Cutting planes from counting electrons and coupling spins: 7 electrons in 6 orbitals of the radical cation of guanidine

CH₅N₃⁺, the radical cation of guanidine (SMILES NC(N)=N, with its heavy atoms numbered from the left). Bond lengths in Å: N1–C, C–N3 1.34; N3–H8 1.01. We keep 7 electrons in 6 localized ROHF/6-31G orbitals of the doublet, and freeze the other 24. Filled in the mean field: 1 = σ(N3–H8), 2 = π(N1–C), 3 = π(C–N3). Half filled: 4 = p(N4). Empty: 5 = π*(N1–C–N3), 6 = σ*(N3–H8).

H = Σ h_pq E_pq + ½ Σ (pq|rs)(E_pq E_rs − δ_qr E_ps), where E_pq = a_p†a_q + b_p†b_q, and a and b annihilate up and down electrons. Our bounds are for this finite model, defined by these rounded integrals, with h_pq = h_qp, (pq|rs) = (qp|rs) = (rs|pq) and all others zero. Repulsion integrals under 8 were replaced by their mean field. All energies are in millihartree.
h11 = −3492, h22 = −2465, h33 = −3041, h44 = −2224, h55 = −2367, h66 = −2326, h16 = −340, h23 = −61, h24 = −56, h25 = 149, h34 = 114, h35 = −138, h45 = 213
(11|11) = 776, (11|22) = 205, (11|33) = 515, (11|44) = 243, (11|55) = 328, (11|66) = 679, (22|22) = 563, (22|33) = 264, (22|44) = 257, (22|55) = 393, (22|66) = 192, (33|33) = 552, (33|44) = 272, (33|55) = 401, (33|66) = 453, (44|44) = 592, (44|55) = 363, (44|66) = 229, (55|55) = 498, (55|66) = 298, (66|66) = 671
(13|13) = 42, (15|15) = 11, (16|16) = 166, (23|23) = 14, (24|24) = 23, (25|25) = 80, (34|34) = 30, (35|35) = 84, (36|36) = 18, (45|45) = 62
(11|16) = 61, (11|23) = −21, (11|24) = 21, (11|25) = −50, (11|34) = −70, (11|35) = 107, (11|45) = −43, (22|16) = 27, (22|24) = −60, (22|25) = 81, (22|34) = 16, (22|35) = −63, (22|45) = −48, (33|16) = 115, (33|23) = −8, (33|24) = 19, (33|25) = −63, (33|34) = −65, (33|35) = 75, (33|45) = −51, (44|16) = 17, (44|23) = 22, (44|24) = 48, (44|25) = −21, (44|34) = 56, (44|35) = −15, (44|45) = 112, (55|16) = 58, (55|23) = 28, (55|24) = 10, (55|25) = −54, (55|34) = 9, (55|35) = −56, (55|45) = −26, (66|16) = −9, (66|23) = −17, (66|24) = 18, (66|25) = −43, (66|34) = −58, (66|35) = 89, (66|45) = −34
(13|14) = −12, (13|15) = 21, (13|36) = 23, (13|56) = 13, (15|36) = 12, (16|23) = −8, (16|25) = −12, (16|34) = −26, (16|35) = 38, (16|45) = −19, (23|24) = 9, (23|25) = −22, (23|34) = 12, (23|35) = −25, (24|25) = −33, (24|45) = 19, (25|35) = 8, (34|35) = −37, (34|45) = 25, (36|56) = 10

How far can a lower bound on the energy E of the lowest doublet be raised by linear inequalities that can be derived by hand, with no new matrix conditions? The variational 2-RDM (two-electron reduced density matrix) lower bound, or bootstrap, is a semidefinite program. Its unknowns are the one- and two-body moments (expectation values), and it minimizes ⟨H⟩ under conditions that the true state meets. The moments that it finds, the minimizer, need not be those of any state. They can be taken real, and averaged over spin rotations and the changes of orbitals' signs that leave H unchanged. For an open shell, averaging over rotations makes the program smaller but the bound weaker. We start with the sum rules ⟨N⟩ = 7, ⟨E_pq N⟩ = 7⟨E_pq⟩ and ⟨S²⟩ = ¾, and with ⟨O†O⟩ ≥ 0 for every O that removes two electrons (the P condition), adds two (Q) or moves one (G). At each step we try several further conditions, and keep the cheapest that gains at least nine tenths as much as the best.

For orbital 1, say, n1 = E11, m1 = 2 − n1, q1 = n1 − 1, S1 is its spin, and z1, s1 and d1 project on zero, single and double occupation. A configuration lists the number of electrons in each orbital. The upper bound comes from a trial state, here the lowest doublet eigenvector, at −13051.549. Its main configurations, with their weights rounded down, are 222100 96.1%, 022102 0.65%, 220120 0.64%, 221110 0.63%, 202120 0.51%, 221200 0.35%. Numbers are computed in floating point unless they are called proved. Proved bounds are rounded outwards. Unproved energies and gains can be off by 1 in their last digit, as we round them so that they add up. Working uses the printed numbers, an expectation value given without working uses the unrounded moments, and a 0 may be a small number rounded.

Step 1. P, Q and G give −13058.084, which leaves a gap of 6.535. We show a few of the moments, rounded, in units of 10⁻⁴. We mostly pick ones that differ a lot from the trial state's, or that a test below depends on.
moment | meaning | trial state | minimizer
d5 | π*(N1–C–N3) doubly occupied | 119 | 198
q4 | excess electrons in p(N4) | 85 | 228
S1·S4 | spin correlation of σ(N3–H8) and p(N4) | −1 | 42
S4·S5 | spin correlation of p(N4) and π*(N1–C–N3) | −65 | −162
S4·S6 | spin correlation of p(N4) and σ*(N3–H8) | 1 | 45
E54 | an electron from p(N4) to π*(N1–C–N3) | −135 | −329
E52² | a pair from π(N1–C) to π*(N1–C–N3) | −1421 | −1711
Against the trial state, the minimizer changes the terms of H that move no electrons by +12.26. Among the others, it saves most on moving an electron from p(N4) to π*(N1–C–N3) (−4.41), then a pair from π(N1–C) to π*(N1–C–N3) (−2.32), then a pair from π(C–N3) to π*(N1–C–N3) (−2.21).

To find the numbered tests, we scan thousands of simple inequalities at the minimizer, and pick a few that it breaks, favouring short ones with a large estimated gain.

(1) An odd number of electrons in p(N4) leaves a net spin. With Y = q4 and T = 2 S1 − S4 − 2 S5, Y + 2Tz is odd, so its square is at least 1, and averaging over rotations gives 3Y² + 4T² ≥ 3.
⟨Y²⟩ = ⟨1 − s4⟩ = 10000 − 9770 = 230
⟨T²⟩ = ⟨3 s1 + ¾ s4 + 3 s5 − 4 S1·S4 − 8 S1·S5 + 4 S4·S5⟩ = 3(33) + ¾(9770) + 3(42) − 4(42) − 8(8) + 4(−162) = 6672.5
⟨3Y² + 4T² − 3⟩ = 3(230) + 4(6672.5) − 30000 = −2620, which is impossible. The trial state gives 937. Mixing in 2620/3557 ≈ 74% of the trial state would repair it, so alone it can close at most that much of the gap.

(2) The spin of p(N4) can couple to π*(N1–C–N3) only while that holds one electron, and S4·S5 is −¾ in a singlet and ¼ in a triplet. So S4·S5 ≥ −¾ s5.
⟨¾ s5 + S4·S5⟩ = ¾(42) + (−162) = −130.5, which is impossible. The trial state gives 45. So alone it can close at most 130.5/175.5 ≈ 74% of the gap.

(3) Let T = S1 + S6, the spin of σ(N3–H8) and σ*(N3–H8), and R = S − T. They must couple to spin ½, so T·S = ½(S² + T² − R²) is 0 if T² = 0, and otherwise has these ranges: T² = ¾, −¼ to ¾; T² = 2, −½ to 1. So T² − T·S ≥ 0.
⟨T·R⟩ = ⟨S1·S2 + S1·S3 + S1·S4 + S1·S5 + S2·S6 + S3·S6 + S4·S6 + S5·S6⟩ = 6 + (−20) + 42 + 8 + 10 + 28 + 45 + (−6) = 113
With T·S = T² + T·R, ⟨T² − T·S⟩ = ⟨−T·R⟩ = −113, which is impossible. The trial state gives 7.7.

A condition's cost is its number of Lagrange multipliers: one for an equation or inequality, and r(r + 1)/2 for each spin block with r rows, which makes 2034 for P, Q and G. Its gain is the rise in the bound when we add it and solve again.
condition | cost | gain
(1) alone | 1 | 0.826
(2) alone | 1 | 0.884
(3) alone | 1 | 0.913
(1), (2) and (3) | 3 | 1.102
(3) for every choice of orbitals | 15 | 1.353
(2) for every choice of orbitals | 30 | 0.893
(1) for every choice of orbitals | 120 | 0.889
We keep (3) for every choice of orbitals, and the gap falls to 5.182.

Step 2.
moment | meaning | trial state | minimizer
z1 | σ(N3–H8) empty | 68 | 78
m3n6 | holes in π(C–N3) times electrons in σ*(N3–H8) | 31 | 180
n5n6 | electrons in π*(N1–C–N3) times electrons in σ*(N3–H8) | 27 | 238
S2·S4 | spin correlation of π(N1–C) and p(N4) | −4 | 11
E52² | a pair from π(N1–C) to π*(N1–C–N3) | −1421 | −1691

(4) An odd number of electrons in σ(N3–H8), π(C–N3) and σ*(N3–H8) leaves a net spin. With Y = m1 + m3 − n6 − 1 and T = S1 + S3 + S6, Y + 2Tz is odd, so 3Y² + 4T² ≥ 3.
⟨Y²⟩ = ⟨1 − m1 − m3 + 3 n6 + 2 z1 + 2 z3 + 2 d6 + 2 m1m3 − 2 m1n6 − 2 m3n6⟩ = 10000 − 185 − 393 + 3(201) + 2(78) + 2(127) + 2(84) + 2(47) − 2(339) − 2(180) = 9659
⟨T²⟩ = ⟨¾ s1 + ¾ s3 + ¾ s6 + 2 S1·S3 + 2 S1·S6 + 2 S3·S6⟩ = ¾(29) + ¾(139) + ¾(33) + 2(−22) + 2(−20) + 2(16) ≈ 99
⟨3Y² + 4T² − 3⟩ = 3(9659) + 4(99) − 30000 = −627, which is impossible. The trial state gives 0.5.

(5) W = 3 S1·S6 + 2 S1·S3 vanishes unless σ(N3–H8) has an unpaired electron. If only orbital 6 has one too, W ≥ −9/4, and if only 3 has, W ≥ −3/2. If both have, W is 5/4 in the quartet and −5/4 ± ½√7 in the doublets. So, rounding down, W ≥ −(21/8) s1.
⟨(21/8) s1 + 3 S1·S6 + 2 S1·S3⟩ = (21/8)(29) + 3(−20) + 2(−22) ≈ −27.9, which is impossible. The trial state gives 5.4. So alone it can close at most 27.9/33.3 ≈ 84% of the gap.

(6) While π(N1–C) holds one electron, the other orbitals have spin 0 or 1, to make ½ in all. Then S2·S = ½(S² + S2² − (S − S2)²) is ¾ or −¼. So S2·S ≤ ¾ s2.
⟨S2·S⟩ = ⟨¾ s2 + S1·S2 + S2·S3 + S2·S4 + S2·S5 + S2·S6⟩ = ¾(40) + (−3) + 6 + 11 + (−8) + 9 = 45
⟨¾ s2 − S2·S⟩ = ¾(40) − 45 = −15, which is impossible. The trial state gives 2.7. So alone it can close at most 15/17.7 ≈ 85% of the gap.

condition | cost | gain
(4) alone | 1 | 0.797
(5) alone | 1 | 0.039
(6) alone | 1 | 0.043
(4), (5) and (6) | 3 | 0.797
(6) for every choice of orbitals | 6 | 0.062
(4) for every choice of orbitals | 20 | 0.797
(2) for every choice of orbitals | 30 | 0.002
(5) for every choice of orbitals | 120 | 0.118
(1) for every choice of orbitals | 120 | 0.000
The last addition has cut the gain of (2) for every choice of orbitals from 0.893 to 0.002. We keep (4) alone, and the gap falls to 4.385.

Step 3. The unit is now 10⁻⁵.
moment | meaning | trial state | minimizer
m1n6 | holes in σ(N3–H8) times electrons in σ*(N3–H8) | 2997 | 3404
m2m3 | holes in π(N1–C) times holes in π(C–N3) | 10 | 1014
n5n6 | electrons in π*(N1–C–N3) times electrons in σ*(N3–H8) | 274 | 2646
S3·S6 | spin correlation of π(C–N3) and σ*(N3–H8) | 47 | 331
E52² | a pair from π(N1–C) to π*(N1–C–N3) | −14211 | −16699

(7) X = n6 − m1, the electrons in σ(N3–H8) and σ*(N3–H8) less 2, takes integer values, so X² ≥ X.
⟨X⟩ = ⟨n6 − m1⟩ = 2219 − 1849 = 370
⟨X²⟩ = ⟨m1 + n6 + 2 z1 + 2 d6 − 2 m1n6⟩ = 1849 + 2219 + 2(740) + 2(780) − 2(3404) = 300
⟨½X(X − 1)⟩ = ½(300) − ½(370) = −35, which is impossible. The trial state gives 13.5. So alone it can close at most 35/48.5 ≈ 72% of the gap.

(8) An orbital that is empty or doubly occupied acts as a spin ½ (Anderson's pseudospin), which adding a pair flips. W = ¼[(n2 − 1)(n3 − 1) + (E23² + E32²)] is a product of the pseudospins of π(N1–C) and π(C–N3). It is ¼ or −¾ if neither is singly occupied, and otherwise 0. So W ≤ ¼(1 − s3).
⟨¼(1 − s3) − W⟩ = ⟨¼ m2 + ½ z3 − ¼ m2m3 − ½ E32²⟩ = ¼(2178) + ½(1118) − ¼(1014) − ½(1849) = −74.5, which is impossible. The trial state gives 103. So alone it can close at most 74.5/177.5 ≈ 42% of the gap.

(9) The spin of π(C–N3) can couple to σ*(N3–H8) only while that holds one electron. So S3·S6 ≤ ¼ s6.
⟨¼ s6 − S3·S6⟩ = ¼(658) − 331 = −166.5, which is impossible. The trial state gives 23.8.

condition | cost | gain
(7) alone | 1 | 0.021
(8) alone | 1 | 0.025
(9) alone | 1 | 0.155
(6) for every choice of orbitals | 6 | 0.078
(7) for every choice of orbitals | 15 | 0.021
(8) for every choice of orbitals | 30 | 0.025
(9) for every choice of orbitals | 30 | 0.193
(5) for every choice of orbitals | 120 | 0.055
We keep (9) for every choice of orbitals, and the gap falls to 4.192.

Step 4. The unit is now 10⁻⁴.
moment | meaning | trial state | minimizer
d5 | π*(N1–C–N3) doubly occupied | 119 | 168
m3n6 | holes in π(C–N3) times electrons in σ*(N3–H8) | 31 | 221
n5n6 | electrons in π*(N1–C–N3) times electrons in σ*(N3–H8) | 27 | 230
S3·S6 | spin correlation of π(C–N3) and σ*(N3–H8) | 5 | 16
E52² | a pair from π(N1–C) to π*(N1–C–N3) | −1421 | −1661
Against the trial state, the minimizer changes the terms of H that move no electrons by +7.14. Among the others, it saves most on moving a pair from π(N1–C) to π*(N1–C–N3) (−1.92), then an electron from π(C–N3) to π*(N1–C–N3) (−1.57), then two electrons from σ(N3–H8) and π(C–N3) to π*(N1–C–N3) and σ*(N3–H8) (−1.36).

(10) While π(C–N3) holds one electron, the other orbitals have spin 0 or 1, to make ½ in all. Then S3·S = ½(S² + S3² − (S − S3)²) is ¾ or −¼. So S3·S ≤ ¾ s3.
⟨S3·S⟩ = ⟨¾ s3 + S1·S3 + S2·S3 + S3·S4 + S3·S5 + S3·S6⟩ = ¾(151) + (−1) + 7 + (−6) + 0 + 16 ≈ 129
⟨¾ s3 − S3·S⟩ = ¾(151) − 129 = −15.75, which is impossible. The trial state gives 13.7. So alone it can close at most 15.75/29.45 ≈ 53% of the gap.

(11) The spin of π*(N1–C–N3) can't pair fully with p(N4) and σ*(N3–H8) at once. They have spin j ≤ 1, and its product with a spin ½ is at least −(j + 1)/2. So S5·(S4 + S6) ≥ −s5.
⟨s5 + S4·S5 + S5·S6⟩ = 75 + (−73) + (−30) = −28, which is impossible. The trial state gives 73. So alone it can close at most 28/101 ≈ 28% of the gap.

(12) An odd number of electrons in σ(N3–H8), π(C–N3) and σ*(N3–H8) leaves a net spin. With Y = m1 + m3 − n6 − 1 and T = S1 − S3 + S6, Y + 2Tz is odd, so 3Y² + 4T² ≥ 3.
⟨Y²⟩ = ⟨1 − m1 − m3 + 3 n6 + 2 z1 + 2 z3 + 2 d6 + 2 m1m3 − 2 m1n6 − 2 m3n6⟩ = 10000 − 185 − 368 + 3(221) + 2(75) + 2(108) + 2(78) + 2(126) − 2(341) − 2(221) = 9760
⟨T²⟩ = ⟨¾ s1 + ¾ s3 + ¾ s6 − 2 S1·S3 + 2 S1·S6 − 2 S3·S6⟩ = ¾(35) + ¾(151) + ¾(65) − 2(−1) + 2(−20) − 2(16) ≈ 118
⟨3Y² + 4T² − 3⟩ = 3(9760) + 4(118) − 30000 = −248, which is impossible. The trial state gives 65. So alone it can close at most 248/313 ≈ 79% of the gap.

condition | cost | gain
(10) alone | 1 | 0.081
(11) alone | 1 | 0.045
(12) alone | 1 | 0.131
(10) for every choice of orbitals | 6 | 0.087
(6) for every choice of orbitals | 6 | 0.087
(11) for every choice of orbitals | 60 | 0.045
(12) for every choice of orbitals | 60 | 0.131
(5) for every choice of orbitals | 120 | 0.066
We keep (12) alone, and the gap falls to 4.061.

Step 5.
moment | meaning | trial state | minimizer
d5 | π*(N1–C–N3) doubly occupied | 119 | 169
m2n6 | holes in π(N1–C) times electrons in σ*(N3–H8) | 6 | 161
m3n5 | holes in π(C–N3) times electrons in π*(N1–C–N3) | 389 | 493
n5n6 | electrons in π*(N1–C–N3) times electrons in σ*(N3–H8) | 27 | 233
E52² | a pair from π(N1–C) to π*(N1–C–N3) | −1421 | −1661

(13) An odd number of electrons in σ(N3–H8), π*(N1–C–N3) and σ*(N3–H8) leaves a net spin. With Y = m1 + n5 − n6 − 1 and T = S1 + S5 + S6, Y + 2Tz is odd, so 3Y² + 4T² ≥ 3.
⟨Y²⟩ = ⟨1 − m1 − n5 + 3 n6 + 2 z1 + 2 d5 + 2 d6 + 2 m1n5 − 2 m1n6 − 2 n5n6⟩ = 10000 − 184 − 403 + 3(224) + 2(74) + 2(169) + 2(78) + 2(142) − 2(341) − 2(233) = 9863
⟨T²⟩ = ⟨¾ s1 + ¾ s5 + ¾ s6 + 2 S1·S5 + 2 S1·S6 + 2 S5·S6⟩ = ¾(36) + ¾(66) + ¾(69) + 2(9) + 2(−19) + 2(−28) ≈ 52
⟨3Y² + 4T² − 3⟩ = 3(9863) + 4(52) − 30000 = −203, which is impossible. The trial state gives 25.9.

(14) X = m2 + m3 − n5, or 4 less the electrons in π(N1–C), π(C–N3) and π*(N1–C–N3), takes integer values, so X² ≥ X.
⟨X⟩ = ⟨m2 + m3 − n5⟩ = 216 + 361 − 403 = 174
⟨X²⟩ = ⟨m2 + m3 + n5 + 2 z2 + 2 z3 + 2 d5 + 2 m2m3 − 2 m2n5 − 2 m3n5⟩ = 216 + 361 + 403 + 2(88) + 2(106) + 2(169) + 2(86) − 2(368) − 2(493) = 156
⟨½X(X − 1)⟩ = ½(156) − ½(174) = −9, which is impossible. The trial state gives 3.7. So alone it can close at most 9/12.7 ≈ 71% of the gap.

(15) While π*(N1–C–N3) holds one electron, the other orbitals have spin 0 or 1, to make ½ in all. Then S5·S = ½(S² + S5² − (S − S5)²) is ¾ or −¼. So S5·S ≥ −¼ s5.
⟨S5·S⟩ = ⟨¾ s5 + S1·S5 + S2·S5 + S3·S5 + S4·S5 + S5·S6⟩ = ¾(66) + 9 + (−3) + 1 + (−72) + (−28) = −43.5
⟨¼ s5 + S5·S⟩ = ¼(66) + (−43.5) = −27, which is impossible. The trial state gives 80. So alone it can close at most 27/107 ≈ 25% of the gap.

A triangle inequality says that the probabilities of an occupation pattern on three spin orbitals and of its opposite have a nonnegative sum.
condition | cost | gain
(13) alone | 1 | 0.064
(14) alone | 1 | 0.013
(15) alone | 1 | 0.040
(13), (14) and (15) | 3 | 0.100
(15) for every choice of orbitals | 6 | 0.040
(10) for every choice of orbitals | 6 | 0.041
(6) for every choice of orbitals | 6 | 0.041
(14) for every choice of orbitals | 20 | 0.013
(13) for every choice of orbitals | 60 | 0.064
all triangle inequalities | 440 | 0.189
We keep all triangle inequalities, and the gap falls to 3.872.

Erdahl's T1 condition is ⟨O†O + OO†⟩ ≥ 0 for any sum O of products of three annihilators. The three-body terms cancel. T2 is like T1, but for products of a creator followed by two annihilators. T2′ extends T2 by letting each of its two squares add its own single annihilators, on any of the same orbitals, to O.
These five additions cost 487, and close 41% of the gap. Leaving out each addition in turn would lose 0.126, 0.000, 0.096, 0.000 and 0.189. So (4), for one, could now be dropped. For comparison, P, Q and G would leave 1.615 with all of T1 at a cost of 2695, or 0.107 with all of T2′ at a cost of 30201. On top of all of T2′, our inequalities would add next to nothing.

For the member of the multiplet with Sz = S, which S₊ annihilates, instead of the average over rotations, P, Q and G alone would cost 5772 and leave an energy gap of 2.145.

For the conditions that we kept, the Lagrange multipliers write H as a constant plus terms with nonnegative expectation values (a sum-of-squares certificate, too long to print). Rounding them and the trial state, checking in exact arithmetic and rounding the result outwards proves −13055.422 ≤ E ≤ −13051.549.
Evaluating the certificate in the trial state shows where the remaining gap is, rounded so as to add up: 0.195 in P, 0.876 in Q, 2.216 in G, 0.090 in (3) for every choice of orbitals, 0.001 in (4), 0.087 in (9) for every choice of orbitals, 0.028 in (12) and 0.379 in all triangle inequalities.